Delsarte–Yudin bounds for 14 particles on a circle with the soft-core repulsion 1/(1 + (r/1.2)⁶)

N = 14 classical particles lie on the unit circle in ℝ², and r is the chord between two. The energy E sums 1/(1 + (r/1.2)⁶) over all 91 pairs, and E₀ is its minimum. Particles may coincide.

Bounds are rounded outwards (lower ones down, upper ones up). Gaps and the slack on the trial come from the printed bounds.

Write 1/(1 + (r/1.2)⁶) as f(t), with t = x·y = 1 − r²/2. For a pair at the angle θ put P_k(t) = cos kθ. By the addition theorem, each structure factor S_k = 1 + (1/7) Σ_pairs P_k(t) is a sum of squares. For h = Σ c_k P_k,
E = 98 c₀ − 7 h(1) + Σ_pairs (f − h) + 7 Σ_(k≥1) c_k S_k,
so E₀ ≥ 98 c₀ − 7 h(1) if h ≤ f and c₁, c₂, … ≥ 0. Numerically f = 0.448 + 0.539 P₁ + 0.118 P₂ − 0.0563 P₃ − 0.0533 P₄ − 0.0113 P₅ + 0.00854 P₆ + … The negative P₃ term rules out h = f.

Linear programs find h, and interval arithmetic proves h ≤ f. The dual optimum (uncertified) gives a particle w partners at each contact point t, and its first negative S_k shows the least degree worth trying next.
degree | t (w) with w ≥ 0.01 | f(t) | lower bound | next S_k ≤ −0.002 (k ≤ 30) | seconds
1 | −0.077 (13) | 0.23 | 20.9 | S₂ = −12 | 0.07
2 | −1 (2.7), −0.178 (7.2), 1 (3) | 0.045, 0.186, 1 | 31.464 | S₅ = −4.4 | 0.04
5 | −0.942 (3.2), −0.142 (6.8), 1 (3) | 0.048, 0.2, 1 | 31.600 | S₆ = −1.9 | 0.08
6 | −1 (1.3), −0.828 (2.1), −0.166 (6.5), 1 (3.1) | 0.045, 0.058, 0.191, 1 | 31.646 | S₉ = −4.9 | 0.09
9 | −0.941 (2.6), −0.671 (0.86), −0.175 (6.4), 1 (3.1) | 0.049, 0.074, 0.187, 1 | 31.654 | S₁₂ = −1.3 | 0.1
12 | −1 (0.18), −0.932 (2.5), −0.643 (0.79), −0.174 (6.4), 1 (3.1) | 0.045, 0.049, 0.078, 0.187, 1 | 31.654 | S₁₃ = −1.4 | 0.1
16 | −1 (0.07), −0.943 (2.4), −0.757 (0.63), −0.51 (0.47), −0.169 (6.3), 1 (3.1) | 0.045, 0.048, 0.064, 0.098, 0.189, 1 | 31.656 | S₁₇ = −0.35 | 0.1
22 | −1 (0.07), −0.94 (2.4), −0.766 (0.62), −0.5 (0.46), −0.174 (6.3), 1 (3.1) | 0.045, 0.049, 0.063, 0.1, 0.187, 1 | 31.656 | – | 0.2

The best of 300 descents puts the particles on 4 sites, to within r = 0.02: 2 sites holding 4 and 2 sites holding 3. Pairs of sites lie at t = −0.993 (×2), −0.114 (×1), −0.003 (×2), 0.121 (×1). Its S_k start 0.049, 0.0025, 0.70, 13, 0.16, 0.022. Its verified energy gives 31.656 ≤ E₀ ≤ 32.148. Random positions average 40.799, so the correlation energy (the amount that the upper bound saves) is 8.651. Relative to the correlation energy, the gap is 130% at degree 1, 7.9% at 2, 6.3% at 5, 5.8% at 6, 5.7% at 9, 5.7% at 12, 5.7% at 16 and 5.7% at 22.

A short certificate is exactly
h = 0.3936 + 0.473 P₁ + 0.128 P₂ + 0.005 P₅,
with h ≤ f proved on 14 subintervals. It has h(1) = 0.9996 against f(1) = 1, so E₀ ≥ 31.575. Its slack on the trial is 0.573. From unrounded values, the S_k supply 30.0% of that, including S₁ (28.6%). The table shares out the rest, assigning the trial's pairs to the nearest local minimum of f − h.
t | P₁, P₂, P₅ | f | h | pairs | share of slack
−0.958 | −0.958, 0.836, −0.116 | 0.0474 | 0.0468 | 24 | 3.5%
−0.146 | −0.146, −0.957, −0.669 | 0.1987 | 0.1987 | 49 | 65.2%
1 | 1, 1, 1 | 1.0000 | 0.9996 | 18 | 1.3%

The same h gives E₀ ≥ 0.1968N² − 0.4998N for every N.
N | lower | trial's sites × occupancy | upper
12 | 22.341 | 4×3 | 22.588
13 | 26.761 | 1×4 + 3×3 | 27.248
14 | 31.575 | 2×4 + 2×3 | 32.148
15 | 36.783 | 3×4 + 1×3 | 37.333
16 | 42.384 | 4×4 | 42.822

Must particles come close? If all pairs have r ≥ r₀, h ≤ f is only needed there, and degree 30 gives E ≥ 31.700 for r₀ = 0.05, E ≥ 32.075 for r₀ = 0.1 and E ≥ 33.68 for r₀ = 0.2. The last exceeds the upper bound, so every ground state has a pair with r < 0.2.